He⁺ in a hard sphere with a tetrahedral field

In atomic units and without spin, H = ½p² − 2/r + 2(x²z − y²z) in the continuum ball r < 2, with ψ = 0 at its wall. Enclose E, the lowest level with L_z ≡ 0 mod 2 and even parity in y. Levels are counted within that sector.

Bounds are rounded outwards (lower ones and floors down, upper ones up). Gaps come from the printed numbers.

Split off U = 2(x²z − y²z), which is at least −6.16 in the ball. The rest separates, and local energies bound its first levels:
level | orbital (m) | at least | with U = −6.16
1 | 1s | −1.934 | −8.094
2 | 2p (0) | 0.574 | −5.586
3 | 2s | 1.680 | −4.480
4 | 3d (0) | 2.485 | −3.675
5 | 3d (2) | 2.485 | −3.675
6 | 4f (0) | 4.572 | −1.588
7 | 4f (2) | 4.572 | −1.588
8 | 3p (0) | 5.046 | −1.114
9 | 5g (0) | 6.919 | 0.759
10 | 5g (2) | 6.919 | 0.759
11 | 5g (4) | 6.919 | 0.759
12 | 3s | 7.490 | 1.330

Try f = (2 − r)Y(0, 0), where Y(ℓ, m) are normalized spherical harmonics with Condon–Shortley signs, taken real and going as cos mφ.
  (x²z − y²z)Y(0, 0) = r³[(2√105/105)Y(3, 2)], and ⟨r³⟩ = 10/7.
With ⟨½p²⟩ = 5/4 and ⟨1/r⟩ = 5/4, E ≤ 1.25 − 2.5 ≤ −1.250, and the variance is 3.404. Temple's bound E ≥ ⟨H⟩ − variance/(ρ − ⟨H⟩) needs a floor ρ under level 2 but above ⟨H⟩, and −5.586 is too low.

To raise it, replace U by sU − 6.16(1 − s), so that every level rises with s. A floor ρ for one level then stays valid at larger s. There, each negative root of (H − ρ)v = μ(H − ρ)²v in a basis gives a floor ρ + 1/μ for one of the levels below (Lehmann). With 308 polynomials, and each s chosen beforehand from their Ritz values:
s | floor used | new floors, from level 1 | seconds, given the matrices
0.05 | 1.330 for level 12 | −7.786, −5.279, −4.172, −3.368, −3.367, −1.281, −1.280, −0.807, 1.067, 1.067, 1.068 | 0.03
0.3 | 1.067 for level 9 | −6.248, −3.756, −2.659, −1.848, −1.833, 0.232, 0.265, 0.710 | 0.03
0.35 | 0.710 for level 8 | −5.940, −3.454, −2.360, −1.547, −1.528, 0.530, 0.575 | 0.03
0.65 | 0.530 for level 6 | −4.100, −1.666, −0.603, 0.234, 0.299 | 0.03
0.75 | 0.234 for level 4 | −3.487, −1.078, −0.030 | 0.03
0.9 | −0.030 for level 3 | −2.569, −0.206 | 0.03
With ρ = −0.206 as the floor for level 2, the single function f gives E ≥ −1.2500 − 3.404/1.044 ≥ −4.6. Three orthogonal functions, each normalized, do better:
function | row of H | row of H² | coefficient
(2 − r)Y(0, 0) | −1.250, 1.323, 0.769 | 4.97, 0.78, 4.49 | 15
(2 − r)(r − 1)Y(0, 0) | 1.323, 1.750, 1.017 | 0.78, 16.15, 12.14 | −3
r³(2 − r)Y(3, 2) | 0.769, 1.017, 5.500 | 4.49, 12.14, 60.21 | −1
That mixture has ⟨H⟩ ≈ −396.038/235 ≈ −1.685, ⟨H²⟩ ≈ 1191.75/235 ≈ 5.07 and variance 2.23, so −3.2 ≤ E ≤ −1.6.

Lehmann's lower bound is Temple's for the best mixture. Here it and Ritz's upper bound use polynomials in r, x, y and z that vanish at the wall, and Δ ≈ 2.33 is the distance to level 2.
degree | functions | Lehmann from −0.206 | Ritz | gap/Δ | seconds, given the matrices
1 | 1 | −4.6 | −1.2 | 1.5 | 0.003
2 | 3 | −3.3 | −1.7 | 0.69 | 0.003
3 | 7 | −2.45 | −1.91 | 0.23 | 0.003
4 | 13 | −2.033 | −1.951 | 0.035 | 0.003
5 | 22 | −1.9634 | −1.9574 | 0.0026 | 0.003
7 | 50 | −1.95873 | −1.95778 | 4.1e-4 | 0.004
9 | 95 | −1.957852 | −1.957839 | 5.6e-6 | 0.007
11 | 161 | −1.95784114 | −1.95784066 | 2.1e-7 | 0.02
The first floor, −5.586, is below E itself.

The best function has ⟨x²z − y²z⟩ ≈ −0.0265 (f has 0), and its largest weights are 0.9959 on Y(0, 0), 0.0040 on Y(3, 2), 2.9e-5 on Y(4, 0), 2.1e-5 on Y(4, 4) and 1.3e-5 on Y(6, 4) (uncertified).

Scaling the applied field:
factor | steps in s | level 2's floor before | after | lower | upper
0.1 | 1 | −0.042 | 0.572 | −1.93330 | −1.93329
0.3 | 2 | −1.274 | 0.466 | −1.93516 | −1.93515
0.7 | 4 | −3.738 | 0.477 | −1.94480 | −1.94478
1 | 6 | −5.586 | −0.206 | −1.95785 | −1.95784
At factor 1.3 no bound was found.